A massless particle in a sum of two powers: local-energy bounds for a nonlocal operator

In the continuum in three dimensions (ħ = c = 1), H = |p| + V(r), where |p| = √(−∇²) and V = r^(3/2) + 0.2r. Bound the lowest level E for ℓ = 0, ℓ = 1 and ℓ = 3. Gaps are relative to the kinetic energy.

Bounds are rounded outwards (lower ones down, upper ones up). Gaps come from the printed numbers.

Dividing out r^ℓ turns each sector into the radial problem in D = 3 + 2ℓ dimensions. The kernel of |p| is negative off the diagonal, so Barta's inequality survives: E ≥ inf L, with L = V + (|p|ψ)/ψ, for any positive ψ. Take ψ = z^h Q(z), with z = a²/(a² + r²), h = (D + 1)/2 and a polynomial Q. Since z^h is the Poisson kernel, |p| acts on it by a derivative in a, and further derivatives give |p|z^(h+j) = z^h Tⱼ(z)/a, with T₀ = 2hz − 1 and Tⱼ₊₁ = Tⱼ + [Tⱼ/2 − (1 − z)(hTⱼ + zTⱼ′)]/(h + j). For each number of terms, a is chosen anew and linear programs choose Q, which is rounded to integers, and interval arithmetic proves each infimum. The tables show L at a few radii, the Ritz upper bound from the same functions, and the gap between the two bounds.

For ℓ = 0, D = 3, and the recursion starts with T₀ = −1 + 4z, T₁ = −1/4 − 2z + 6z², T₂ = −1/8 − z/2 − 3z² + 8z³ and T₃ = −5/64 − z/4 − 3z²/4 − 4z³ + 10z⁴.
- a = 1.2 and Q = 1 give L = V + (−5 + 20z)/6 ≥ 2.33, tightest at r ≈ 0.95. This ψ has ⟨|p|⟩ = 5/4 and ⟨V⟩ ≈ 1.3656.
- a = 1.5 and Q = 1 + 4z give L = V + (−4 − 8z + 48z²)/(3Q) ≥ 2.39, tightest at r ≈ 0.97.
- a = 1.5 and Q = 1 + 3769z − 638z² give L = V + (−1727 − 14430z + 49056z² − 10208z³)/(3Q) ≥ 2.414, tightest at r ≈ 0 and 1.0.
- a = 1.2 and Q = 1 + 9464z − 11578z² + 4519z³ give L = V + (−407295 − 4564720z + 28201200z² − 35424000z³ + 14460800z⁴)/(384Q) ≥ 2.452, tightest at r ≈ 0 and 1.0.
- a = 1.5 and Q = 5 − 80z + 769z² − 994z³ + 452z⁴ − 32z⁵ give L ≥ 2.4766, tightest at r ≈ 0.74 and 1.5.
terms | L(0.15) | L(0.5) | L(1) | L(2) | L(5) | lower | upper | gap | lower bound's time
1 | 2.54 | 2.46 | 2.33 | 3.28 | 11.53 | 2.33 | 2.616 | 20% | 20 ms
2 | 2.449 | 2.459 | 2.391 | 3.138 | 11.095 | 2.39 | 2.4906 | 6.9% | 0.2 s
3 | 2.466 | 2.491 | 2.416 | 2.956 | 9.376 | 2.414 | 2.4893 | 5.2% | 0.3 s
4 | 2.484 | 2.455 | 2.452 | 2.898 | 9.064 | 2.452 | 2.4875 | 2.4% | 0.3 s
6 | 2.5181 | 2.4909 | 2.4812 | 2.5083 | 3.812 | 2.4766 | 2.48616 | 0.65% | 0.5 s
With up to eight terms Ritz reaches 2.48614, which leaves a gap of 0.65% of the kinetic energy, itself about 1.46.

For ℓ = 1, D = 5, and the recursion starts with T₀ = −1 + 6z, T₁ = −1/6 − 2z + 8z², T₂ = −1/16 − 3z/8 − 3z² + 10z³ and T₃ = −1/32 − 3z/20 − 3z²/5 − 4z³ + 12z⁴.
- a = 1.5 and Q = 1 give L = V + (−2 + 12z)/3 ≥ 3.3, tightest at r ≈ 1.0. This ψ has ⟨|p|⟩ = 5/3 and ⟨V⟩ ≈ 1.9766.
- a = 2 and Q = 1 − 8z + 25z² give L = V + (−59 + 606z − 6672z² + 12000z³)/(96Q) ≥ 3.399, tightest at r ≈ 0 and 1.5.
- a = 1.5 and Q = 2 − 44z + 396z² − 730z³ + 548z⁴ − 149z⁵ give L ≥ 3.4514, tightest at r ≈ 0.83 and 1.6.
- With two or four terms the search removed under 15% of the error, so no bound is listed.
terms | L(0.2) | L(0.6) | L(1.2) | L(2.5) | L(6) | lower | upper | gap | lower bound's time
1 | 3.39 | 3.37 | 3.33 | 4.85 | 15.47 | 3.3 | 3.644 | 17% | 9 ms
3 | 3.475 | 3.523 | 3.424 | 3.678 | 14.67 | 3.399 | 3.4614 | 3.1% | 0.3 s
6 | 3.5139 | 3.4681 | 3.4580 | 3.618 | 9.232 | 3.4514 | 3.46075 | 0.46% | 0.5 s
With up to eight terms Ritz reaches 3.46073, which leaves a gap of 0.46% of the kinetic energy, itself about 2.03.

For ℓ = 3, D = 9, and the recursion starts with T₀ = −1 + 10z, T₁ = −1/10 − 2z + 12z², T₂ = −1/40 − z/4 − 3z² + 14z³ and T₃ = −1/112 − z/14 − 3z²/7 − 4z³ + 16z⁴.
- a = 1.5 and Q = 1 give L = V + (−2 + 20z)/3 ≥ 4.79, tightest at r ≈ 1.6. This ψ has ⟨|p|⟩ = 3 and ⟨V⟩ ≈ 2.0461.
- a = 2 and Q = 1 + 3876z give L = V + (−1943 − 38710z + 232560z²)/(10Q) ≥ 4.88, tightest at r ≈ 1.4.
- a = 1.2 and Q = 7 − 15z + 9z² give L = V + (−229 + 3910z − 8280z² + 5040z³)/(48Q) ≥ 4.909, tightest at r ≈ 1.6.
- a = 1.5 and Q = 1 + 16011z − 29226z² + 14726z³ give L = V + (−280821 − 7212060z + 76579680z² − 131059040z³ + 65972480z⁴)/(420Q) ≥ 4.946, tightest at r ≈ 0.87 and 1.5.
- a = 2 and Q = 3652 − 32838z + 101859z² − 101362z³ + 31637z⁴ + 2664z⁵ give L ≥ 4.99336, tightest at r ≈ 2.6.
terms | L(0.3) | L(0.8) | L(1.5) | L(4) | L(8) | lower | upper | gap | lower bound's time
1 | 5.97 | 5.40 | 4.80 | 8.96 | 23.79 | 4.79 | 5.047 | 8.7% | 8 ms
2 | 5.04 | 4.99 | 4.90 | 8.75 | 22.74 | 4.88 | 5.003 | 4.2% | 0.1 s
3 | 7.984 | 4.952 | 4.913 | 8.944 | 23.77 | 4.909 | 5.0230 | 3.9% | 0.3 s
4 | 5.857 | 4.953 | 4.947 | 8.439 | 22.17 | 4.946 | 4.9970 | 1.7% | 0.3 s
6 | 5.0541 | 5.00060 | 4.99438 | 8.634 | 24.42 | 4.99336 | 4.99572 | 0.080% | 0.5 s
With up to eight terms Ritz reaches 4.99570, which leaves a gap of 0.080% of the kinetic energy, itself about 2.94.

The step from ℓ = 0 to ℓ = 1 is between 0.965 and 0.985.